Order of two Bloch levels at X in a tetragonal lattice with space group P4₁

A particle in the infinite continuum has H = −∇² + V, with

V = 0.2 C₁ + 0.1 C₂
C₁ = sin x sin z − sin y cos z
C₂ = sin(x + y) cos z − sin(x − y) sin z

The coordinates are the phases bᵢ·r of the cell's reciprocal basis, so ∇² = ∂x² + ∂y² + 0.25∂z², with energies in units of ħ²b₁²/2m. Reciprocal vectors G = (h, j, l) have integer entries, and |G|² = h² + j² + 0.25l².

At Bloch vector k = (1/2, 0, 0), sector A is odd under (x, y, z) → (−x, −y, z + π). Sector B is even under (−x, −y, z + π). Bound their lowest levels, E_A and E_B, and Δ = E_B − E_A.

Bounds are rounded outwards (lower ones down, upper ones up), and each term in a sum's upper bound is rounded up. Percentages and bounds on Δ come from the printed numbers.

Term by term V ≥ −(0.2×2 + 0.1×2) = −0.6, and subdividing the cell proves V ≥ v = −0.345.

Sector A has symmetrized waves of kinetic energy 0.25, 0.5, 0.5, …, of which eight are needed.

function | kinetic energy t | mean square
f₁ = sin(x/2) | 0.25 | 1/2
f₂ = cos(x/2) sin z | 0.5 | 1/4
f₃ = cos(x/2 + y) cos z | 1.5 | 1/4
f₄ = cos(x/2 − y) cos z | 1.5 | 1/4
f₅ = cos(x/2 − y) sin z | 1.5 | 1/4
f₆ = cos(3x/2) sin z | 2.5 | 1/4
f₇ = cos(3x/2 + y) cos z | 3.5 | 1/4
f₈ = cos(3x/2 − y) sin z | 3.5 | 1/4

C₁f₁ = (1/2) f₂ + (1/2) f₃ − (1/2) f₄ − (1/2) f₆
C₂f₁ = (1/2) f₃ − (1/2) f₅ − (1/2) f₇ + (1/2) f₈
Vf₁ = 0.1 f₂ + 0.15 f₃ − 0.1 f₄ − 0.05 f₅ − 0.1 f₆ − 0.05 f₇ + 0.05 f₈

So f₁ has energy θ = 0.25, and squared couplings (after normalization) w₂ = 0.1²/2 = 0.005, w₃ = 0.15²/2 = 0.01125, w₄ = 0.1²/2 = 0.005, w₅ = 0.05²/2 = 0.00125, w₆ = 0.1²/2 = 0.005, w₇ = 0.05²/2 = 0.00125 and w₈ = 0.05²/2 = 0.00125. Orthogonal to f₁, H ≥ t + v ≥ 0.5 − 0.345 = 0.155. By the Schur complement, any E below 0.155 with Σ w/(t + v − E) ≤ θ − E is a lower bound. At E = 0.11 the sum is 0.005/0.045 + 0.0175/1.045 + 0.005/2.045 + 0.0025/3.045 ≤ 0.112 + 0.017 + 0.003 + 0.001 = 0.133, and θ − E = 0.14, so E_A ≥ 0.11. Temple's inequality gives nothing from f₁, since 0.155, the bound on the sector's second level, doesn't exceed θ. V averages 0 in f₂, so f₁ + u f₂ has energy (0.25 + 0.1 u + 0.25 u²)/(1 + 0.5 u²), and u = −0.37 gives E_A ≤ 0.24.

Sector B starts at t = 0.25, 0.5, 0.5, …, of which eight are needed.

function | t | mean square
g₁ = cos(x/2) | 0.25 | 1/2
g₂ = sin(x/2) sin z | 0.5 | 1/4
g₃ = sin(x/2 + y) cos z | 1.5 | 1/4
g₄ = sin(x/2 − y) sin z | 1.5 | 1/4
g₅ = sin(x/2 − y) cos z | 1.5 | 1/4
g₆ = sin(3x/2) sin z | 2.5 | 1/4
g₇ = sin(3x/2 + y) cos z | 3.5 | 1/4
g₈ = sin(3x/2 − y) sin z | 3.5 | 1/4

C₁g₁ = (1/2) g₂ − (1/2) g₃ + (1/2) g₅ + (1/2) g₆
C₂g₁ = (1/2) g₃ − (1/2) g₄ + (1/2) g₇ − (1/2) g₈
Vg₁ = 0.1 g₂ − 0.05 g₃ − 0.05 g₄ + 0.1 g₅ + 0.1 g₆ + 0.05 g₇ − 0.05 g₈

Here θ = 0.25, and w₂ = 0.1²/2 = 0.005, w₃ = 0.05²/2 = 0.00125, w₄ = 0.05²/2 = 0.00125, w₅ = 0.1²/2 = 0.005, w₆ = 0.1²/2 = 0.005, w₇ = 0.05²/2 = 0.00125 and w₈ = 0.05²/2 = 0.00125. E must stay below 0.5 − 0.345 = 0.155. At E = 0.11 the sum is 0.005/0.045 + 0.0075/1.045 + 0.005/2.045 + 0.0025/3.045 ≤ 0.112 + 0.008 + 0.003 + 0.001 = 0.124, and θ − E = 0.14, so E_B ≥ 0.11. Temple fails, as 0.155 ≤ θ. V averages 0 in g₂, so g₁ + u g₂ has energy (0.25 + 0.1 u + 0.25 u²)/(1 + 0.5 u²), and u = −0.37 gives E_B ≤ 0.24.

So far −0.13 ≤ Δ ≤ 0.13, which leaves the order open. Now let P project on a sector's n functions of least kinetic energy, listed above or not. Ritz's upper bound ignores the rest. Schur's lower bound keeps the couplings to them, but lowers V to −0.345 among them. Aronszajn's lowers W = V + 0.345 ≥ 0 to WP(PWP)⁻¹PW, and also bounds the second level, which Temple's inequality needs.

sector | n | Ritz (upper) | Schur | Aronszajn | Temple | (upper − best lower)/splitting | time
A | 1 | 0.25 | 0.11 | 0.12 | no bound | 1856% | 5 ms
A | 3 | 0.232 | 0.210 | 0.211 | 0.131 | 300% | 7 ms
A | 7 | 0.232 | 0.210 | 0.211 | 0.135 | 300% | 6 ms
A | 16 | 0.2182 | 0.2147 | 0.2148 | 0.1893 | 49% | 7 ms
A | 40 | 0.215218 | 0.215200 | 0.215200 | 0.214881 | 0.26% | 12 ms
A | 95 | 0.21520225 | 0.21520170 | 0.21520170 | 0.21518632 | 0.0079% | 29 ms
A | 222 | 0.21520173 | 0.21520172 | 0.21520172 | 0.21520171 | 0.00014% | 0.1 s
B | 1 | 0.25 | 0.11 | 0.12 | no bound | 1856% | 4 ms
B | 3 | 0.232 | 0.219 | 0.220 | 0.162 | 171% | 4 ms
B | 7 | 0.232 | 0.219 | 0.220 | 0.166 | 171% | 4 ms
B | 16 | 0.2252 | 0.2217 | 0.2218 | 0.1941 | 49% | 6 ms
B | 40 | 0.2222137 | 0.2222061 | 0.2222062 | 0.2220440 | 0.11% | 10 ms
B | 95 | 0.22220710 | 0.22220656 | 0.22220656 | 0.22219013 | 0.0077% | 25 ms
B | 222 | 0.22220659 | 0.22220658 | 0.22220658 | 0.22220658 | 0.00014% | 0.1 s

Hence 0.00700485 ≤ Δ ≤ 0.00700487, and A is lower. Among all the levels at this k (uncertified), E_A is band 1 and E_B is band 2.

First-order perturbation theory gives Δ = 0, missing the splitting. Second order gives 0.25 − 0.005/0.25 − 0.0175/1.25 − 0.005/2.25 − 0.0025/3.25 ≈ 0.2130 for A, which is provably too low, by about 31% of |Δ|. For B it gives 0.25 − 0.005/0.25 − 0.0075/1.25 − 0.005/2.25 − 0.0025/3.25 ≈ 0.2210, which is provably too low, by about 17% of |Δ|.

Against E_A ≈ 0.21520, at n = 7 the Ritz value, 0.23115, is 0.01595 too high and the Schur bound, 0.21024, is 0.00496 too low. The omitted part of the state has mean kinetic energy 1.6 and mean potential −0.02 (uncertified), where the bound assumes −0.345. Giving every omitted function the least of their kinetic energies, 1.5, makes the Schur bound 0.20560, which multiplies its error by 1.9. Using the floor −0.6 instead makes the Schur bound 0.20352, which multiplies its error by 2.4.